A sum of squares for six Pauli strings on two qubits

Each site has a spin ½ with Pauli matrices X, Y, Z, and a string is a product of these. Enclose the lowest eigenvalue E₀ of
  (a) H = X₁ − Z₂ + X₁X₂ + 2Z₁X₂ + 2X₁Z₂ − Z₁Y₂
  (b) H = X₁ − Z₂ − X₁X₂ + Z₁X₂ + 2X₁Z₂ − 2Z₁Y₂
  (c) H = 2X₁ + 3Z₂ − 4X₁X₂ − 4Z₁X₂ − 2X₁Z₂ − Z₁Y₂
  (d) H = 3X₁ − Z₂ + 3X₁X₂ − Z₁X₂ + 3X₁Z₂ + 2Z₁Y₂

Bounds are rounded outwards (lower ones down, upper ones up). Unless stated otherwise, percentages come from the rounded numbers as printed.

(a) Giving each term its own lowest eigenvalue, E₀ ≥ −8. The aim is to write the energy as a constant plus squares A†A, whose means cannot be negative. In A†A, two strings with real coefficients leave a cross term only if they commute, and a relative factor i reverses that. Take
  A₁ = 2X₁ − Z₁X₂ − X₁Z₂ + iZ₂ + (−1 − 2i)Y₁X₂
    A₁†A₁ = 12 − 4Z₂ + 8Z₁X₂ − 4Z₁Y₂ + 4X₁
  A₂ = 2Z₁Y₂ − 2Y₁X₂ + Y₁Z₂
    A₂² = 9 + 8X₁Z₂ + 4X₁X₂
Let W = A₁†A₁ + A₂², and compare it with the energy term by term:
operator | coefficient in W | in 4H
X₁ | 4 | 4
Z₂ | −4 | −4
X₁X₂ | 4 | 4
Z₁X₂ | 8 | 8
X₁Z₂ | 8 | 8
Z₁Y₂ | −4 | −4
1 | 12 + 9 = 21 | 0
So 4H = W − 21. As ⟨W⟩ ≥ 0, E₀ ≥ −21/4 = −5.25.

For an upper bound, take the state (unnormalized, with Z = 1 on ↑):
  7|↑↑⟩ + (−2 + i)|↑↓⟩ + (−7 − i)|↓↑⟩ + (−4 + i)|↓↓⟩ on sites 1 and 2, with ⟨X₁⟩ = −80/121, ⟨Z₂⟩ = 7/11, ⟨X₁X₂⟩ = −30/121, ⟨X₁Z₂⟩ = −116/121, ⟨Z₁X₂⟩ = −82/121, ⟨Z₁Y₂⟩ = 36/121
This gives ⟨H⟩ = −80/121 − 7/11 − 30/121 + 2·(−82/121) + 2·(−116/121) − 36/121 = −619/121 ≤ −5.1157.

Hence −5.25 ≤ E₀ ≤ −5.1157, a gap of 2.6% of the trial energy's depth below the spectrum's mean (at 0). Numerically (uncertified) E₀ ≈ −5.1340, so the lower bound has 86% of the slack. Of the unrounded lower bound's slack in the ground state, in shares rounded to add up, the squares in turn hold 44%, 56%.

(b) Term by term, E₀ ≥ −8. Take
  A₁ = 1 + 3Z₁X₂ − 2iZ₂ + iY₁X₂ + iZ₁Y₂
    A₁†A₁ = 16 + 6Z₁X₂ − 6Z₂ − 12Z₁Y₂ + 6X₁ − 2X₁Z₂
  A₂ = 8Z₁Y₂ − 7Y₁X₂ − 3Y₁Z₂
    A₂² = 122 + 112X₁Z₂ − 48X₁X₂
Let W = 8A₁†A₁ + A₂²:
operator | in W | in 48H
X₁ | 8·6 = 48 | 48
Z₂ | 8·(−6) = −48 | −48
X₁X₂ | −48 | −48
Z₁X₂ | 8·6 = 48 | 48
X₁Z₂ | 8·(−2) + 112 = 96 | 96
Z₁Y₂ | 8·(−12) = −96 | −96
1 | 8·16 + 122 = 250 | 0
So 48H = W − 250. Thus E₀ ≥ −125/24 ≥ −5.2084.

For an upper bound, take the state:
  (5 + i)|↑↑⟩ + (−2 + 2i)|↑↓⟩ − 5|↓↑⟩ + 2i|↓↓⟩ on sites 1 and 2, with ⟨X₁⟩ = −2/3, ⟨Z₂⟩ = 13/21, ⟨X₁X₂⟩ = 8/21, ⟨X₁Z₂⟩ = −58/63, ⟨Z₁X₂⟩ = −16/63, ⟨Z₁Y₂⟩ = 44/63
This gives ⟨H⟩ = −2/3 − 13/21 − 8/21 − 16/63 + 2·(−58/63) − 2·(44/63) = −325/63 ≤ −5.1587.

Hence −5.2084 ≤ E₀ ≤ −5.1587, a gap of 0.96% of the trial energy's depth below the spectrum's mean (at 0). Numerically E₀ ≈ −5.1761, so the lower bound has 65% of the slack. The squares hold 52%, 48%.

(c) Term by term, E₀ ≥ −16. Take
  A₁ = 2Z₁ − iX₂ − 5iY₁X₂ − 4iZ₁Y₂
    A₁†A₁ = 46 − 20X₁X₂ + 10Y₁ − 40X₁Z₂
  A₂ = X₁ − iY₂ − 5iX₁Z₂ + 6iZ₁Z₂ + 10iY₁Y₂ − 6Y₁X₂
    A₂†A₂ = 199 + 120Z₂ − 20Z₁Y₂ − 100Z₁X₂ − 120X₁X₂ − 20Y₁
  A₃ = 4Z₂ + Y₁X₂ + 5X₁Z₂ − 3Y₁Y₂
    A₃² = 51 + 40X₁ − 10Z₁Y₂ − 30Z₁X₂
Let W = 2A₁†A₁ + A₂†A₂ + 2A₃²:
operator | in W | in 40H
X₁ | 2·40 = 80 | 80
Z₂ | 120 | 120
X₁X₂ | 2·(−20) − 120 = −160 | −160
Z₁X₂ | −100 + 2·(−30) = −160 | −160
X₁Z₂ | 2·(−40) = −80 | −80
Z₁Y₂ | −20 + 2·(−10) = −40 | −40
Y₁ | 2·10 − 20 = 0 | 0
1 | 2·46 + 199 + 2·51 = 393 | 0
So 40H = W − 393. Thus E₀ ≥ −9.825.

For an upper bound, take the state:
  3|↑↓⟩ + 2|↓↑⟩ − 3|↓↓⟩ on sites 1 and 2, with ⟨X₁⟩ = −9/11, ⟨Z₂⟩ = −7/11, ⟨X₁X₂⟩ = ⟨Z₁X₂⟩ = 6/11, ⟨X₁Z₂⟩ = 9/11, ⟨Z₁Y₂⟩ = 0
This gives ⟨H⟩ = 2·(−9/11) + 3·(−7/11) − 4·(6/11) − 4·(6/11) − 2·(9/11) = −105/11 ≤ −9.5454.

Hence −9.825 ≤ E₀ ≤ −9.5454, a gap of 2.9% of the trial energy's depth below the spectrum's mean (at 0). Numerically E₀ ≈ −9.6569, so the lower bound has 60% of the slack. The squares hold 54%, 19%, 27%.

(d) Term by term, E₀ ≥ −13. Take
  A₁ = 3 + 5X₁X₂ − 3iY₂ + iX₁Y₂
    A₁†A₁ = 44 + 30X₁X₂ + 30X₁Z₂ − 10Z₂ − 6X₁
  A₂ = 4Z₁X₂ + 2Z₁Y₂ + 9iZ₂ + 7iX₁Z₂
    A₂†A₂ = 150 + 72Z₁Y₂ − 36Z₁X₂ + 126X₁
Let W = 18A₁†A₁ + 5A₂†A₂:
operator | in W | in 180H
X₁ | 18·(−6) + 5·126 = 522 | 540
Z₂ | 18·(−10) = −180 | −180
X₁X₂ | 18·30 = 540 | 540
Z₁X₂ | 5·(−36) = −180 | −180
X₁Z₂ | 18·30 = 540 | 540
Z₁Y₂ | 5·72 = 360 | 360
1 | 18·44 + 5·150 = 1542 | 0
So 180H = W − 1542 + 18X₁. As ⟨W⟩ ≥ 0 and no string's mean exceeds 1 in size, E₀ ≥ (−1542 − 18)/180 = −26/3 ≥ −8.6667.

For an upper bound, take the state:
  4|↑↑⟩ + (2 − i)|↑↓⟩ + (−4 + i)|↓↑⟩ + (−1 − i)|↓↓⟩ on sites 1 and 2, with ⟨X₁⟩ = −17/20, ⟨Z₂⟩ = 13/20, ⟨X₁X₂⟩ = −13/20, ⟨X₁Z₂⟩ = −3/4, ⟨Z₁X₂⟩ = 1/4, ⟨Z₁Y₂⟩ = −9/20
This gives ⟨H⟩ = 3·(−17/20) − 13/20 + 3·(−13/20) − 1/4 + 3·(−3/4) + 2·(−9/20) = −8.55.

Hence −8.6667 ≤ E₀ ≤ −8.55, a gap of 1.4% of the trial energy's depth below the spectrum's mean (at 0). Numerically E₀ ≈ −8.5891, so the lower bound has 66% of the slack. The squares hold 41%, 42%, and the leftover terms 17%.